Building the Kantorovich potential of three electrons on 6 sites of a triangular lattice

A finite lattice model has three electrons, at most one per site. Along two unit vectors at 60°, the sites are A (1,0), B (2,0), C (0,1), D (1,1), E (0,2), F (1,2):

   A B
  C D
   E F

The Coulomb pair energy 60/r is rounded to w = 60, 35, 30 at squared distances r² = 1, 3, 4. The mean occupations are ρ = A 0.45, B 0.4, C 0.5, D 0.8, E 0.45, F 0.4. A plan is a mixture of configurations (lists of occupied sites) with these means, and V is the least mean repulsion of any plan. No quantum state with these occupations has less.

The pair energies are
   B  C  D  E  F
A 60 60 60 35 30
B    35 60 30 35
C       60 60 35
D          60 60
E             60

Given any potential u on the sites, call a configuration's repulsion minus its sum of u its net energy. If c is the lowest of the 20 net energies, averaging gives V ≥ c + Σ u_i ρ_i. Start from the Hartree potential Σ_{j≠i} w_ij ρ_j, rounded: u = A 130, B 120, C 130, D 132, E 130, F 120. The lowest is BCF, with c = 105 − 120 − 130 − 120 = −265, so V ≥ −265 + 383.6 = 118.6.

If every lowest configuration has at most k electrons in a set S, but ρ(S) > k, raising u on S by δ gains δ(ρ(S) − k), until a fuller configuration ties. Each step scans many sets for an S with a large gain. It lists the configurations that are lowest, then one that ties with them soonest and its present net energy.
1. S = D has ρ = 0.8 but gets none from BCF. ADE has 1 there, at 155 − 130 − 132 − 130 = −237, so δ = 28. Now u = (130, 120, 130, 160, 130, 120), c = −265, V ≥ 141.
2. S = CD has ρ = 1.3 but gets 1 from ADE, BCF. BCD has 2 there, at 155 − 120 − 130 − 160 = −255, so δ = 10. Now u = (130, 120, 140, 170, 130, 120), c = −275, V ≥ 144.
3. S = ABDF has ρ = 2.05 but gets 2 from ADE, BCD, BCF, CDF. ADF has 3 there, at 150 − 130 − 170 − 120 = −270, so δ = 5. Now u = (135, 125, 140, 175, 130, 125), c = −285, V ≥ 144.25.
4. S = BDEF has ρ = 2.05 but gets 2 from ADE, ADF, BCD, BCF, CDF. BDE has 3 there, at 150 − 125 − 175 − 130 = −280, so δ = 5. Now u = (135, 130, 140, 180, 135, 130), c = −295, V ≥ 144.5.

The lowest configurations can now be mixed into ρ, and such a plan attains the bound:
probability | configuration | repulsion | sum of u
0.4 | ADE | 60 + 35 + 60 = 155 | 450
0.2 | BCF | 35 + 35 + 35 = 105 | 400
0.15 | BCD | 35 + 60 + 60 = 155 | 450
0.15 | CDF | 60 + 35 + 60 = 155 | 450
0.05 | ADF | 60 + 30 + 60 = 150 | 445
0.05 | BDE | 60 + 30 + 60 = 150 | 445
Hence V = 0.4·155 + 0.2·105 + 0.15·155 + 0.15·155 + 0.05·150 + 0.05·150 = 144.5, which is 47.19 below the mean field, Σ_{i<j} w_ij ρ_i ρ_j ≈ 191.69. Relative to that 47.19, the gap was 55% initially, 7.4% after step 1, 1.1% after step 2 and 0.53% after step 3.

An error in the potential leaves the bound valid, at this price:
change | a lowest configuration | change in c | change in Σ u_i ρ_i | loss
u_D + 5 | ADE | −5 | 4 | 1
u_D − 5 | BCF | 0 | −4 | 4
u_C + 5 | BCD | −5 | 2.5 | 2.5
u_C − 5 | ADE | 0 | −2.5 | 2.5
u_A + 5 | ADE | −5 | 2.25 | 2.75
u_A − 5 | BCD | 0 | −2.25 | 2.25
u_E + 5 | ADE | −5 | 2.25 | 2.75
u_E − 5 | ADF | 0 | −2.25 | 2.25